Staging in an intercalation compound, with V₂, V₃, V₄, V₅, V₆, W and μ

Each gallery of an infinite layered host is empty or full, n = 0 or 1, and full galleries must be at least 2 apart. The energy is the sum over i of w = V₂nᵢ₋₂nᵢ + V₃nᵢ₋₃nᵢ + V₄nᵢ₋₄nᵢ + V₅nᵢ₋₅nᵢ + V₆nᵢ₋₆nᵢ + Wnᵢ₋₄nᵢ₋₂nᵢ − μnᵢ. Bound the least energy per gallery, E₀, over all sequences, for (V₂, V₃, V₄, V₅, V₆, W, μ) = (1, 2, 2, 2, 2, −2, 3), (−1, 1, 3, 2, 2, 2, 4) and (8, 8, 5, −6, 3, 7, 10).

A sequence is a walk v → v′ on 21 states, the last six symbols, and w(x) is the cost of appending x, with × if that is forbidden. For any function u, u(v′) − u(v) telescopes, so E₀ ≥ min [w + u(v′) − u(v)] over all steps. Any cycle's mean cost is an upper bound, and the best u reaches the minimum mean cycle.

For (1, 2, 2, 2, 2, −2, 3), no step is cheaper than appending 1 to 000000, so E₀ ≥ −3.

v | w(0) | w(1)
000000 | 0 | −3
000001 | 0 | ×
000010 | 0 | −2
000100 | 0 | −1
000101 | 0 | ×
001000 | 0 | −1
001001 | 0 | ×
001010 | 0 | −2
010000 | 0 | −1
010001 | 0 | ×
010010 | 0 | 0
010100 | 0 | 1
010101 | 0 | ×
100000 | 0 | −1
100001 | 0 | ×
100010 | 0 | 0
100100 | 0 | 1
100101 | 0 | ×
101000 | 0 | 1
101001 | 0 | ×
101010 | 0 | 0

Write the state as abdegm. A linear program finds the best polynomial u of each degree.
Karp's algorithm finds the cycle (00000010101), which gives E₀ ≤ −7/11. Gaps are relative to the full range of the energy per gallery, from the minimum to the maximum mean cycle, 32/33.
Degree 1, 6 coefficients: u = g + 2m gives E₀ ≥ −1, a gap of 38%.
Degree 2, 16 coefficients: u = (5a + 10b + 10d + 10e + 11g + 16m − ag − 9am − 14bg − 6bm − 14dm)/7 gives E₀ ≥ −5/7, a gap of 8.0%.
Degree 3, 20 coefficients: u = (7a + 14b + 8d + 14e + 19g + 26m + 6ad − 17ae − 5ag − 15am − 22bg − 28bm − 16dm − 6em + 22bem)/11 gives E₀ ≥ −7/11. Then no excess Δ = w + u(v′) − u(v) + 7/11 is negative:

v | u | Δ(0) | Δ(1)
000000 | 0 | 7/11 | 0
000001 | 26/11 | 0 | ×
000010 | 19/11 | 2/11 | 0
000100 | 14/11 | 1/11 | 0
000101 | 34/11 | 0 | ×
001000 | 8/11 | 13/11 | 0
001001 | 18/11 | 0 | ×
001010 | 27/11 | 8/11 | 0
010000 | 14/11 | 0 | 0
010001 | 12/11 | 16/11 | ×
010010 | 1 | 0 | 5/11
010100 | 28/11 | 0 | 6/11
010101 | 42/11 | 0 | ×
100000 | 7/11 | 0 | 15/11
100001 | 18/11 | 8/11 | ×
100010 | 21/11 | 0 | 20/11
100100 | 4/11 | 1 | 32/11
100101 | 9/11 | 25/11 | ×
101000 | 21/11 | 0 | 9/11
101001 | 16/11 | 2/11 | ×
101010 | 35/11 | 0 | 14/11

Δ vanishes along 010101 → 101010 → 010100 → 101000 → 010000 → 100000 → 000000 → 000001 → 000010 → 000101 → 001010 → 010101, which repeats (00000010101), with spacings 7, 2 and 2, so E₀ = (2V₂ + V₄ + W − 3μ)/11 = −7/11. No other cycle ties. A cheapest fault, …(00000010101) 000000010101 (00000010101)…, pays 7/11 on 000000 → 000000. Now vary μ alone. As E₀ is concave, certificates at the crossings and limits (not shown) prove the whole table.

a ground state | E₀ | range
(0) | 0 | μ ≤ 0
(0000001) | −μ/7 | 0 ≤ μ ≤ 7/5
(00000010101) | (2 − 3μ)/11 | 7/5 ≤ μ ≤ 13/3
(000010101) | (4 − 3μ)/9 | 13/3 ≤ μ ≤ 19/3
(01) | (3 − μ)/2 | μ ≥ 19/3

For (−1, 1, 3, 2, 2, 2, 4), no step is cheaper than appending 1 to 000010, so E₀ ≥ −1 − 4 = −5.

v | w(0) | w(1)
000000 | 0 | −4
000001 | 0 | ×
000010 | 0 | −5
000100 | 0 | −3
000101 | 0 | ×
001000 | 0 | −1
001001 | 0 | ×
001010 | 0 | 0
010000 | 0 | −2
010001 | 0 | ×
010010 | 0 | −3
010100 | 0 | −1
010101 | 0 | ×
100000 | 0 | −2
100001 | 0 | ×
100010 | 0 | −3
100100 | 0 | −1
100101 | 0 | ×
101000 | 0 | 1
101001 | 0 | ×
101010 | 0 | 2

Karp's algorithm finds the cycle (0000101), which gives E₀ ≤ −1. Gaps are relative to the full range, 2.
Degree 1, 6 coefficients: u = (5d + 10e + 9g + 9m)/3 gives E₀ ≥ −5/3, a gap of 33%.
Degree 2, 16 coefficients: u = a + 2b + 3d + 3e + 2g + 3m − ad − am − be − 2bm − dm gives E₀ ≥ −1. Then no excess Δ = w + u(v′) − u(v) + 1 is negative:

v | u | Δ(0) | Δ(1)
000000 | 0 | 1 | 0
000001 | 3 | 0 | ×
000010 | 2 | 2 | 0
000100 | 3 | 1 | 0
000101 | 6 | 0 | ×
001000 | 3 | 0 | 0
001001 | 5 | 0 | ×
001010 | 5 | 0 | 1
010000 | 2 | 0 | 0
010001 | 3 | 1 | ×
010010 | 4 | 1 | 0
010100 | 4 | 0 | 0
010101 | 5 | 1 | ×
100000 | 1 | 0 | 1
100001 | 3 | 0 | ×
100010 | 3 | 1 | 1
100100 | 4 | 0 | 1
100101 | 6 | 0 | ×
101000 | 3 | 0 | 2
101001 | 4 | 1 | ×
101010 | 5 | 0 | 3

Δ vanishes along 000101 → 001010 → 010100 → 101000 → 010000 → 100001 → 000010 → 000101, which repeats (0000101), with spacings 5 and 2, so E₀ = (V₂ + V₅ − 2μ)/7 = −1. Other cycles, such as (000000101), have no excess either. In all, 11 steps on 10 states lie on such cycles. The largest eigenvalue of their adjacency matrix is the root 1.0910 of x⁹ − x² − 1, whose logarithm, 0.087, is the residual entropy per gallery. Now vary μ alone.

a ground state | E₀ | range
(0) | 0 | μ ≤ −1/2
(000000101) | (−1 − 2μ)/9 | −1/2 ≤ μ ≤ 4
(0000101) | (1 − 2μ)/7 | 4 ≤ μ ≤ 23/4
(00101) | (4 − 2μ)/5 | 23/4 ≤ μ ≤ 12
(0010101) | (8 − 3μ)/7 | 12 ≤ μ ≤ 26
(01) | (6 − μ)/2 | μ ≥ 26

For (8, 8, 5, −6, 3, 7, 10), no step is cheaper than appending 1 to 010000, so E₀ ≥ −6 − 10 = −16.

v | w(0) | w(1)
000000 | 0 | −10
000001 | 0 | ×
000010 | 0 | −2
000100 | 0 | −2
000101 | 0 | ×
001000 | 0 | −5
001001 | 0 | ×
001010 | 0 | 10
010000 | 0 | −16
010001 | 0 | ×
010010 | 0 | −8
010100 | 0 | −8
010101 | 0 | ×
100000 | 0 | −7
100001 | 0 | ×
100010 | 0 | 1
100100 | 0 | 1
100101 | 0 | ×
101000 | 0 | −2
101001 | 0 | ×
101010 | 0 | 13

Karp's algorithm finds the cycle (00001), which gives E₀ ≤ −16/5. Gaps are relative to the full range, 97/10.
Degree 1, 6 coefficients: u = (14m − 18b − 18d − 16e)/3 gives E₀ ≥ −16/3, a gap of 22%.
Degree 2, 16 coefficients: u = (2a − 22b − 6d + 10e + 26g + 34m − 8ad − 6ae − 2ag + 6am + 16be + 8bg − 10em)/5 gives E₀ ≥ −16/5. Then no excess Δ = w + u(v′) − u(v) + 16/5 is negative:

v | u | Δ(0) | Δ(1)
000000 | 0 | 16/5 | 0
000001 | 34/5 | 8/5 | ×
000010 | 26/5 | 0 | 14/5
000100 | 2 | 0 | 24/5
000101 | 34/5 | 2/5 | ×
001000 | −6/5 | 0 | 9/5
001001 | 28/5 | 0 | ×
001010 | 4 | 0 | 74/5
010000 | −22/5 | 8 | 0
010001 | 12/5 | 6 | ×
010010 | 12/5 | 2 | 0
010100 | 4/5 | 0 | 0
010101 | 28/5 | 0 | ×
100000 | 2/5 | 14/5 | 13/5
100001 | 42/5 | 0 | ×
100010 | 26/5 | 0 | 29/5
100100 | 6/5 | 4/5 | 43/5
100101 | 36/5 | 0 | ×
101000 | −12/5 | 6/5 | 6
101001 | 28/5 | 0 | ×
101010 | 12/5 | 8/5 | 97/5

Δ vanishes along 100001 → 000010 → 000100 → 001000 → 010000 → 100001, which repeats (00001), which is stage 5, so E₀ = (V₅ − μ)/5 = −16/5. The only other such cycle, (00101), shares no state with it, so there is no residual entropy. Now vary μ alone.

a ground state | E₀ | range
(0) | 0 | μ ≤ −6
(00001) | (−6 − μ)/5 | −6 ≤ μ ≤ 10
(00101) | (4 − 2μ)/5 | 10 ≤ μ ≤ 92
(0010101) | (24 − 3μ)/7 | 92 ≤ μ ≤ 113
(01) | (23 − μ)/2 | μ ≥ 113